Entropy of ternary arrays with restricted plaquette sums

Each site of the infinite square lattice holds 0, 1 or 2, and every 2×2 block must sum to 3, 4 or 6. All such arrays have weight 1. Bound κ = lim Z^(1/N), where Z sums these weights on a rectangle of N sites with free boundaries. The entropy per site is ln κ.

Bounds are rounded outwards (lower ones down, upper ones up), and the gaps between them come from the printed numbers.

Let λₙ and μₙ be the growth factors of Z per row on an open strip and on a cylinder, with rows of n sites. Building Z column by column instead uses a matrix S that is symmetric, because the weights are mirror symmetric. Rayleigh's principle for S, with half of a strip as trial vector, gives κ^(n−m) ≥ λₙ/λₘ for odd m < n, and tr Sⁿ gives κⁿ ≤ μₙ for even n (Calkin–Wilf).

Each growth factor is the top eigenvalue of a transfer matrix T. Rows equivalent under spatial symmetry form one class, as do those joined by a slash, which continue alike. Entry (i, j) sums the weights of all rows of class j that can follow one of class i. Rows that are forbidden, or that nothing can follow, are left out.

Strip of 1, on 0, 1, 2: T = [1 1 1; 1 1 1; 1 1 1], so λ₁ = 3.
Strip of 2, on 00, 01, 02/11, 12, 22: T = [0 0 0 2 1; 0 0 3 2 0; 0 2 3 0 1; 1 2 0 2 0; 1 0 3 0 0] maps (4, 9, 11, 7, 7) to (21, 47, 58, 36, 37), so 36/7 ≤ λ₂ ≤ 37/7. Numerically, λ₂ ≈ 5.2436. Closing it changes nothing, so μ₂ = λ₂.
Strip of 3, on 000, 001, 002, 010/101, 011/102, 012, 020/111/202, 021/112, 022, 121/212, 122, 222: T = [0 0 0 0 0 0 0 0 0 2 2 1; 0 0 0 0 0 0 0 2 1 2 1 0; 0 0 0 0 0 1 0 2 1 0 1 1; 0 0 0 0 0 0 3 4 0 2 0 0; 0 0 0 0 2 1 3 2 1 0 1 0; 0 0 1 0 2 1 0 2 0 2 0 0; 0 0 0 2 4 0 3 0 2 0 0 1; 0 1 1 2 2 1 0 2 0 0 1 0; 0 1 1 0 2 0 3 0 1 0 0 0; 1 2 0 2 0 2 0 0 0 2 0 0; 1 1 1 0 2 0 0 2 0 0 0 0; 1 0 2 0 0 0 3 0 0 0 0 0] maps (12, 18, 18, 36, 41, 26, 52, 33, 33, 24, 21, 22) to (112, 168, 168, 336, 384, 240, 480, 303, 307, 220, 196, 204), so 220/24 ≤ λ₃ ≤ 384/41. Numerically, λ₃ ≈ 9.2758.
Cylinder of 3, on 000, 001, 002, 011, 012, 022, 111, 112, 122, 222: T = [0 0 0 0 0 0 0 0 3 1; 0 0 0 0 0 1 0 2 1 0; 0 0 0 0 2 1 0 0 0 1; 0 0 0 0 2 1 1 1 1 0; 0 0 1 1 2 0 0 1 1 0; 0 1 1 1 0 2 1 0 0 0; 0 0 0 3 0 3 1 0 0 1; 0 2 0 1 2 0 0 1 1 0; 1 1 0 1 2 0 0 1 0 0; 1 0 3 0 0 0 1 0 0 0] maps (24, 29, 25, 45, 40, 41, 59, 46, 38, 27) to (141, 171, 148, 264, 234, 240, 344, 267, 224, 158), so 267/46 ≤ μ₃ ≤ 148/25. Numerically, μ₃ ≈ 5.8556.
Cylinder of 4, on 0000, 0001, 0002, 0011, 0012, 0022, 0101, 0102/0111, 0112, 0121, 0122, 0202/1111, 0212/1112, 0222, 1122, 1212, 1222, 2222: T = [0 0 0 0 0 0 0 0 0 0 0 0 0 0 0 2 4 1; 0 0 0 0 0 0 0 0 0 0 0 0 2 1 2 2 1 0; 0 0 0 0 0 0 0 0 0 1 2 0 2 1 0 0 1 1; 0 0 0 0 0 0 0 0 2 0 2 0 4 0 1 0 0 0; 0 0 0 0 1 1 0 0 2 1 1 0 0 0 1 0 1 0; 0 0 0 0 2 1 0 0 0 0 2 0 0 2 0 0 0 0; 0 0 0 0 0 0 0 0 0 0 0 3 8 0 0 2 0 0; 0 0 0 0 0 0 0 2 4 1 0 3 2 1 0 0 1 0; 0 0 0 1 2 0 0 4 2 0 2 0 0 0 2 0 0 0; 0 0 1 0 2 0 0 2 0 1 0 0 2 0 0 2 0 0; 0 0 1 1 1 1 0 0 2 0 1 0 2 0 0 0 0 0; 0 0 0 0 0 0 2 8 0 0 0 3 0 4 0 0 0 1; 0 1 1 2 0 0 2 2 0 1 2 0 2 0 0 0 1 0; 0 1 1 0 0 2 0 2 0 0 0 3 0 1 0 0 0 0; 0 2 0 1 2 0 0 0 4 0 0 0 0 0 1 0 0 0; 1 4 0 0 0 0 2 0 0 4 0 0 0 0 0 2 0 0; 1 1 1 0 2 0 0 2 0 0 0 0 2 0 0 0 0 0; 1 0 4 0 0 0 0 0 0 0 0 3 0 0 0 0 0 0] maps (11, 15, 14, 18, 12, 10, 38, 41, 27, 20, 15, 59, 29, 28, 16, 23, 17, 20) to (134, 181, 173, 216, 144, 120, 455, 490, 322, 244, 181, 713, 348, 336, 196, 273, 204, 244), so 273/23 ≤ μ₄ ≤ 173/14. Numerically, μ₄ ≈ 12.014.

Each eigenvalue lies between a Rayleigh quotient and the largest ratio (Tv)ᵢ/vᵢ of a positive vector (Collatz–Wielandt), and what follows uses those enclosures unrounded, or the exact values. The table takes the best m, and gives the least gap so far in ln κ over the entropy, Δ ≈ 0.578 per site.
n | m | κ ≥ | κ ≤ | gap/Δ | time
2 | 1 | 1.7478 | 2.2899 | 47% | <0.01 s
3 | 1 | 1.7583 | – | 46% | <0.01 s
4 | 3 | 1.7752 | 1.8618 | 8.2% | <0.01 s
5 | 3 | 1.7774 | – | 8.0% | <0.01 s
6 | 5 | 1.7808 | 1.7983 | 1.7% | 0.02 s
7 | 5 | 1.7814 | – | 1.6% | 0.01 s
8 | 7 | 1.7822 | 1.7863 | 0.40% | 0.1 s
9 | 7 | 1.7824 | – | 0.38% | 0.1 s
10 | 9 | 1.78267 | 1.78367 | 0.097% | 1 s
11 | 9 | 1.78272 | – | 0.092% | 1 s
12 | 11 | 1.78279 | 1.78307 | 0.027% | 15 s

Altogether 0.57817 ≤ ln κ ≤ 0.57834. With activities exp(∓0.05) for state 2, μ₁₂ gives κ ≤ 1.75849 and κ ≤ 1.80892. By convexity, with κ ≥ 1.78279, its share ρ of the sites obeys 0.274 ≤ ρ ≤ 0.292.